Lower bounds from spin-reflection positivity for an acyclic C₁₁H₁₃ radical in the Pariser–Parr–Pople model

The molecule is C₁₁H₁₃, with the SMILES [CH2]C(=C)C=CC(=C)C=CC=C. Its 11 carbons, numbered in that order, have one π orbital each, and the 10 bonds are 1–2–3, 4–5–6–7, 8–9–10–11, 2–4 and 6–8. The Hamiltonian is H = −t Σ hᵢⱼ + U Σ nᵢ↑nᵢ↓ + Σ Vᵢⱼ(nᵢ − 1)(nⱼ − 1), where hᵢⱼ = Σσ (c†ᵢσ cⱼσ + h.c.) hops along a bond. Here t = 2.4 eV and U = 11.26 eV. The geometry is idealized as flat, with bonds of 1.4 Å and 120° angles; 1–2–4–5, 2–4–5–6, 4–5–6–8, 5–6–8–9, 6–8–9–10 and 8–9–10–11 are trans. The last sum has each pair of atoms once. At r Å apart, Vᵢⱼ is Ohno's form U/√(1 + (Ur/14.4)²) rounded to 0.01 eV, which at the shortest distances gives 7.59 eV at 1.40 Å, 5.25 eV at 2.425 Å and 4.68 eV at 2.80 Å.

E(M) is the lowest energy of this finite lattice model with 11 π electrons and Sᶻ = M, that is, with total spin at least M. We certify these energies and the spin gap.

Bounds are rounded outwards (lower ones down, upper ones up), unless marked ≈. Differences and percentages come from the printed numbers.

Atoms 1, 3, 4, 6, 9 and 11 form one sublattice, against five in the other, and we start from half the difference, M = 1/2. Exchange particles and holes for the down spins, with a sign on one sublattice. A state becomes a 462×462 matrix W, indexed by the occupations a of six up electrons and b of six down holes. H acts as L(W) = TW + WT + D∘W, where T is the spinless hopping, ∘ multiplies entries, and D(a, b) = ½Σᵢⱼ Vᵢⱼ(aᵢ − bᵢ)(aⱼ − bⱼ) with Vᵢᵢ = 11.26 eV. Moving one electron from atom 1 to 2 costs D = 11.26 − 7.59 = 3.67 eV. The matrix V has no eigenvalue below 1.92 eV, so the cross term −a·Vb is minus a Gram matrix.

Replacing a Hermitian W by |W| can't raise that term and changes no other, so some lowest state has W₀ ⪰ 0 (Lieb). If W ≻ 0 and L(W) ⪰ eW, then E(1/2) tr(W₀W) = tr(W₀L(W)) ≥ e tr(W₀W). This matrix form of Barta's bound needs only 462×462 factorizations for 213,444 amplitudes. The Hückel levels are ±4.948, ±4.234, ±3.394, ±1.665, ±0.951 and 0 eV. W = 1 has L(W) = 2T, so the lowest six give e ≈ 2×(−15.192) = −30.384 eV. The best determinant found gives −19.90128 eV and a converged Lanczos vector −21.42342 eV. Errors below are measured from the latter, as shares of the correlation energy between the two, 1.52214 eV.

The matrix exp(−βT) is a projected spin-density-wave state, and multiplying its entries by exp(−gD), a Jastrow factor, keeps it positive (β and g are in 1/eV). With tr W² = 1 and δ = 10⁻⁷ added to the diagonal, the largest e and the Rayleigh quotient bracket E(1/2) (a dash is below −100):

β | g = 0 | g = 0.02 | g = 0.05 | g = 0.07 | g = 0.1
0.3 | [−28.2, −19.1] | [−23.6, −18.8] | [−23.3, −18.3] | [−23.5, −17.8] | [−24.0, −17.0]
0.5 | [–, −20.1] | [−66, −20.3] | [−24.7, −20.4] | [−22.30, −20.2] | [−22.8, −19.8]
0.7 | [–, −19.9] | [–, −20.4] | [−38, −20.79] | [−24.3, −20.87] | [−22.6, −20.74]
1.5 | [–, −19.4] | [–, −20.0] | [−67, −20.78] | [−47, −21.05] | [−35, −21.19]
3 | [–, −19.2] | [–, −19.9] | [−84, −20.69] | [−62, −21.00] | [−46, −21.19]
10 | [–, −19.2] | [–, −19.9] | [–, −20.68] | [–, −20.98] | [–, −21.18]

The best lower bound here, at β = 0.5 and g = 0.07, errs by 58%, and the best upper bound, at β = 1.5 and g = 0.1, by 15%. The latter state's own lower bound is worse than that of W = 1. Lanczos vectors grown from W = 1 needn't be positive, so δ is tuned for their lower bounds.

steps | least eigenvalue of W | δ | E(1/2) ≥ | error | E(1/2) ≤ | error
4 | −0.04 | 0.1 | −25.35 | 258% | −17.547 | 255%
8 | −0.01 | 0.1 | −22.86 | 94% | −20.785 | 42%
12 | −0.02 | 0.3 | −25.66 | 278% | −21.300 | 8.1%
16 | −0.003 | 0.03 | −25.24 | 251% | −21.407 | 1.1%
24 | −10⁻⁴ | 0.001 | −23.23 | 119% | −21.42333 | 0.0059%
32 | −2×10⁻⁵ | 10⁻⁴ | −21.72 | 19% | −21.42341 | 0.00066%

After 112 Lanczos steps, W's eigenvalues begin 0.901, 0.239, 0.180, 0.174 and 0.143, and 13 of the 462 are below 10⁻⁷. With δ = 10⁻⁹ it proves −21.42343 ≤ E(1/2) ≤ −21.42342 eV, in 3.5 s. Other sectors go the same way.

M | size of W | free electrons | E(M) ≥ | E(M) ≤ | E(M) − E(M − 1)
1/2 | 462 | −30.384 | −21.4235 | −21.4234 | –
3/2 | 330 | −28.482 | −19.9493 | −19.9492 | [1.4741, 1.4743]
5/2 | 165 | −25.152 | −17.7214 | −17.7213 | [2.2278, 2.2280]
7/2 | 55 | −18.364 | −12.7323 | −12.7322 | [4.9890, 4.9892]
9/2 | 11 | −9.896 | −6.6496 | −6.6495 | [6.0826, 6.0828]
11/2 | 1 | 0.000 | 0.0000 | 0.0000 | [6.6495, 6.6496]

So the ground state is a doublet, and the lowest state of higher spin is 1.4741 to 1.4743 eV above it, against 1.902 eV for free electrons.